A particle in a heptomino with one partition

· A B C D
E F G · ·

A to G are unit squares. A wall of zero thickness stands between F and G. Bound the lowest eigenvalue λ of the continuum −∇² in the lettered region, with ψ = 0 on its walls. How is the kinetic energy shared between the directions?

Bounds, including the ranges in percent, are rounded outwards (lower ones down, upper ones up). Gaps and those ranges come from the printed bounds.

Enlarging the region lowers λ, so the enclosing 5×2 box gives λ ≥ π²(1/25 + 1/4) ≥ 2.862. Rounding it into a disc of the same area 7 also lowers it (Faber–Krahn), so λ ≥ 2.4048²π/7 ≥ 2.595. Along a wall-to-wall chord of length ℓ, the kinetic energy is at least π²/ℓ² per unit probability. Summed over the axis-parallel chords through a point, 1/ℓ² is 1/16 + 1/4 = 5/16 in A and B; 1/4 + 1/4 = 1/2 in F; 1/16 + 1 = 17/16 in C and D; 1/4 + 1 = 5/4 in E and G. So λ ≥ 5π²/16 ≥ 3.084.

The inscribed 4×1 rectangle ABCD gives λ ≤ 17π²/16 ≤ 10.49. A better trial state mixes the normalized ground states of four rectangles, each extended by zero: u₁ on ABCD (4×1, level 10.49), u₂ on AF (1×2, level 12.34), u₃ on BG (1×2, level 12.34) and u₄ on EF (2×1, level 12.34). Where they overlap, (∫uᵢuⱼ, ∫∇uᵢ·∇uⱼ) is (0.144, 0.445) for u₁u₂; (0.347, 1.08) for u₁u₃; (0.360, 1.78) for u₂u₄. These are rounded to the safe side, and ψ = 10u₁ + 3u₂ + 6u₃ + u₄ has ∫ψ² ≥ 198.44 and ∫|∇ψ|² ≤ 1783.62, so λ ≤ 8.989.

Hersch's method gives each shared edge its own number p, and adds p∫ψ² over that edge to the energy on one side and −p∫ψ² on the other, which changes nothing in total. Each square then separates into intervals with these Robin coefficients at their ends (∞ at walls), and λ is at least the lowest square's level. The table gives each interval's two coefficients and its ground state, with rounded constants and coordinates measured within the square, and adds up the exact levels, each rounded down.

square | x ends: ground state | y ends: ground state | level ≥
A | (∞, 0.1): sin(1.63x) | (0.6, ∞): sin(1.88(1−y)) | 2.66 + 3.53 = 6.19
B | (−0.1, 1.9): sin(0.990(1−x) + 0.48) | (2, ∞): sin(2.29(1−y)) | 0.97 + 5.23 = 6.20
C | (−1.9, 2): sinh(1.90(1−x) + 1.8) | (∞, ∞): sin(πy) | −3.61 + 9.86 = 6.25
D | (−2, ∞): sinh(1.92(1−x)) | (∞, ∞): sin(πy) | −3.67 + 9.86 = 6.19
E | (∞, −2): sinh(1.92x) | (∞, ∞): sin(πy) | −3.67 + 9.86 = 6.19
F | (2, ∞): sin(2.29(1−x)) | (∞, −0.6): sin(1.05y) | 5.23 + 1.10 = 6.33
G | (∞, ∞): sin(πx) | (∞, −2): sinh(1.92y) | 9.86 − 3.67 = 6.19

Hence λ ≥ 6.19, set by A, D, E and G. Subdividing tightens this. Each row below uses the optimal p on its grid for the lower bound, and Rayleigh–Ritz with piecewise biquadratic functions for the upper one. Graded parts grow as 1:3:5:… from both ends.

parts per side | numbers p | functions | lower | upper | gap/upper | time
1 | 6 | 13 | 6.23 | 7.84 | 21% | 7 ms
2 equal | 40 | 81 | 6.58 | 7.61 | 14% | 10 ms
4 equal | 192 | 385 | 6.93 | 7.49 | 7.5% | 30 ms
8 equal | 832 | 1665 | 7.14 | 7.43 | 3.9% | 80 ms
8 graded | 832 | 1665 | 7.26 | 7.40 | 1.9% | 90 ms
16 graded | 3456 | 6913 | 7.342 | 7.380 | 0.51% | 0.4 s

The certificate's 6.19 closes 72% of the gap between the chords' 3.084 and the upper bound 7.380.

Let T be the ground state's kinetic energy along the x axis. Multiplying that term by t is the same as dividing lengths along the axis by √t, and the new level is at most 7.380 + (t − 1)T.

t | lower | upper | hence
0.25 | 4.231 | 4.259 | T ≤ 4.20
0.64 | 6.108 | 6.162 | T ≤ 3.54
0.81 | 6.730 | 6.789 | T ≤ 3.43
1.21 | 7.869 | 7.932 | T ≥ 2.32
1.44 | 8.369 | 8.432 | T ≥ 2.24
4 | 11.263 | 11.302 | T ≥ 1.29

With 7.342 ≤ λ ≤ 7.380, T is 31% to 47% of λ along x (the best trial state has 38.8%).